A rotating quantum dot: 4 electrons (3 up, 1 down) with angular momentum 3 at coupling 1

In the 2D continuum and in oscillator units, 4 electrons (3 up, 1 down) have H = Σ (pᵢ² + rᵢ²)/2 + Σ 1/rᵢⱼ, with six pairs. Bound the lowest energy E with total angular momentum 3.

Final and intermediate bounds are rounded outwards (lower ones down, upper ones up), with their coefficients rounded in the safe direction. Gaps come from the printed bounds.

1. No repulsion. Angular momentum 3 takes at least 3 quanta, so E ≥ 3 + 4 = 7.

2. A tangent. 1/r is convex in r², so 1/r ≥ 3/(2d) − r²/(2d³) for any d > 0, which leaves a solvable oscillator. The sum of rᵢⱼ² is the particle number times the sum of squared distances from the centre of mass, so only the relative modes soften, to a frequency Ω. Here Ω² = 1 − 4/d³ and the constant is 9/d. The 3 quanta cost 1 each in the centre of mass and Ω < 1 otherwise, so with zero-point motion the oscillators give at least 1 + 6Ω. At and near the optimized d:
d = 2: Ω = √(1 − 4/2³) ≥ 0.7071 and E ≥ 1 + 6·0.7071 + 9/2 ≥ 9.742
d = 2.2: Ω = √(1 − 4/2.2³) ≥ 0.7901 and E ≥ 1 + 6·0.7901 + 9/2.2 ≥ 9.831
d = 2.8: Ω = √(1 − 4/2.8³) ≥ 0.9043 and E ≥ 1 + 6·0.9043 + 9/2.8 ≥ 9.640

3. A determinant. Fill the unit oscillator's orbitals, labelled by right and left circular quanta: (0,0) (1,0) (2,0) for spin up; (0,0) for spin down. The pair distribution follows from the form factors ⟨a|e^(ik·r)|b⟩, quoted without e^(−x/2), where x = k²/2. Each mode contributes the Laguerre polynomial Lₙ(y) on the diagonal, and the squared modulus (m!/n!)y^(n−m)[Lₘ^(n−m)(y)]² between m < n quanta, with y = x/2. The squared form factors between different orbitals are x/2 for (0,0)(1,0); x²/8 for (0,0)(2,0); x − x²/2 + x³/16 for (1,0)(2,0).
The diagonal form factors sum to 4 − 3x/2 + x²/8, whose square is 16 − 12x + 13x²/4 − 3x³/8 + x⁴/64.
Exchange removes the sum of all squared moduli, 3 + 3x²/4 − x³/8 + x⁴/64 (spin up) and 1 (spin down).
Halving the rest, Σ⟨e^(ik·rᵢⱼ)⟩ = (6 − 6x + 5x²/4 − x³/8)e^(−x). By Fourier transformation, xʲe^(−x) adds to ⟨rˢ⟩ the Gaussian's value times (−s/2)(1 − s/2)…(j − 1 − s/2).
In Σ⟨1/rᵢⱼ⟩ the powers of x count as 1, 1/2, 3/4, 15/8 times √(π/2), which gives (6 − 3 + 15/16 − 15/64)·√(π/2) ≤ 4.6412.
No particle can lose a quantum, so the centre of mass is in its ground state, and the relative motion has the oscillator energy 3 + 3 = 6, half of it kinetic.

4. The upper bound. Stretching only the relative coordinates by t gives ⟨H⟩ ≤ 1 + 3/t² + 3t² + 4.6412/t. At t = 1.18, E ≤ 11.265.

Result: 9.831 ≤ E ≤ 11.265. The gap is 33.6% of the trial energy's rise above step 1, 4.265.

The single tangent and the same determinant at other couplings, with gaps relative to the upper bound's rise above 7:
Coupling 0.2: 7.5926 ≤ 1 + 6·√(1 − 0.8/2.05³) + 1.8/2.05 ≤ E ≤ 1 + 3(1.04² + 1/1.04²) + 0.92824/1.04 ≤ 7.9111, a gap of 35.0%
Coupling 0.6: 8.7371 ≤ 1 + 6·√(1 − 2.4/2.14³) + 5.4/2.14 ≤ E ≤ 1 + 3(1.11² + 1/1.11²) + 2.78472/1.11 ≤ 9.6400, a gap of 34.2%
Coupling 1.5: 11.144 ≤ 1 + 6·√(1 − 6/2.34³) + 13.5/2.34 ≤ E ≤ 1 + 3(1.25² + 1/1.25²) + 6.9618/1.25 ≤ 13.177, a gap of 32.9%
Coupling 2.5: 13.604 ≤ 1 + 6·√(1 − 10/2.54³) + 22.5/2.54 ≤ E ≤ 1 + 3(1.4² + 1/1.4²) + 11.603/1.4 ≤ 16.699, a gap of 31.9%
Coupling 5: 19.075 ≤ 1 + 6·√(1 − 20/2.94³) + 45/2.94 ≤ E ≤ 1 + 3(1.65² + 1/1.65²) + 23.206/1.65 ≤ 24.334, a gap of 30.3%

Second case. 4 electrons (2 up, 2 down) have H = Σ (pᵢ² + rᵢ²)/2 + Σ 1/rᵢⱼ, with six pairs.

1. No repulsion. As in the last case.

2. A tangent. As in the last case.

3. A determinant. Fill the unit oscillator's orbitals, labelled by right and left circular quanta: (0,0) (1,0) for spin up; (0,0) (2,0) for spin down. The squared form factors between different orbitals are x/2 for (0,0)(1,0); x²/8 for (0,0)(2,0).
The diagonal form factors sum to 4 − 3x/2 + x²/8, whose square is 16 − 12x + 13x²/4 − 3x³/8 + x⁴/64.
Exchange removes the sum of all squared moduli, 2 + x²/4 (spin up) and 2 − 2x + 3x²/2 − x³/4 + x⁴/64 (spin down).
Halving the rest, Σ⟨e^(ik·rᵢⱼ)⟩ = (6 − 5x + 3x²/4 − x³/16)e^(−x).
In Σ⟨1/rᵢⱼ⟩ the powers of x count as 1, 1/2, 3/4, 15/8 times √(π/2), which gives (6 − 5/2 + 9/16 − 15/128)·√(π/2) ≤ 4.9448.
Its centre of mass isn't in the ground state, so the determinant is kept whole, with the oscillator energy 7, half of it kinetic.

4. The upper bound. Stretching that state by t gives ⟨H⟩ ≤ 7/(2t²) + 7t²/2 + 4.9448/t. At t = 1.16, E ≤ 11.574.

Result: 9.831 ≤ E ≤ 11.574. The gap is 38.1% of the trial energy's rise above step 1, 4.574.

The single tangent and the same determinant at other couplings, with gaps relative to the upper bound's rise above 7:
Coupling 0.2: 7.5926 ≤ 1 + 6·√(1 − 0.8/2.05³) + 1.8/2.05 ≤ E ≤ (7/2)(1.035² + 1/1.035²) + 0.98896/1.035 ≤ 7.9721, a gap of 39.0%
Coupling 0.6: 8.7371 ≤ 1 + 6·√(1 − 2.4/2.14³) + 5.4/2.14 ≤ E ≤ (7/2)(1.1² + 1/1.1²) + 2.96688/1.1 ≤ 9.8248, a gap of 38.5%
Coupling 1.5: 11.144 ≤ 1 + 6·√(1 − 6/2.34³) + 13.5/2.34 ≤ E ≤ (7/2)(1.23² + 1/1.23²) + 7.4172/1.23 ≤ 13.639, a gap of 37.6%
Coupling 2.5: 13.604 ≤ 1 + 6·√(1 − 10/2.54³) + 22.5/2.54 ≤ E ≤ (7/2)(1.36² + 1/1.36²) + 12.362/1.36 ≤ 17.456, a gap of 36.8%
Coupling 5: 19.075 ≤ 1 + 6·√(1 − 20/2.94³) + 45/2.94 ≤ E ≤ (7/2)(1.6² + 1/1.6²) + 24.724/1.6 ≤ 25.780, a gap of 35.7%

Those upper bounds use this case's own determinant. H doesn't involve spin, so every level of the more polarized first case also occurs here, and its upper bounds carry over. At coupling 1 that improves 11.574 to E ≤ 11.265.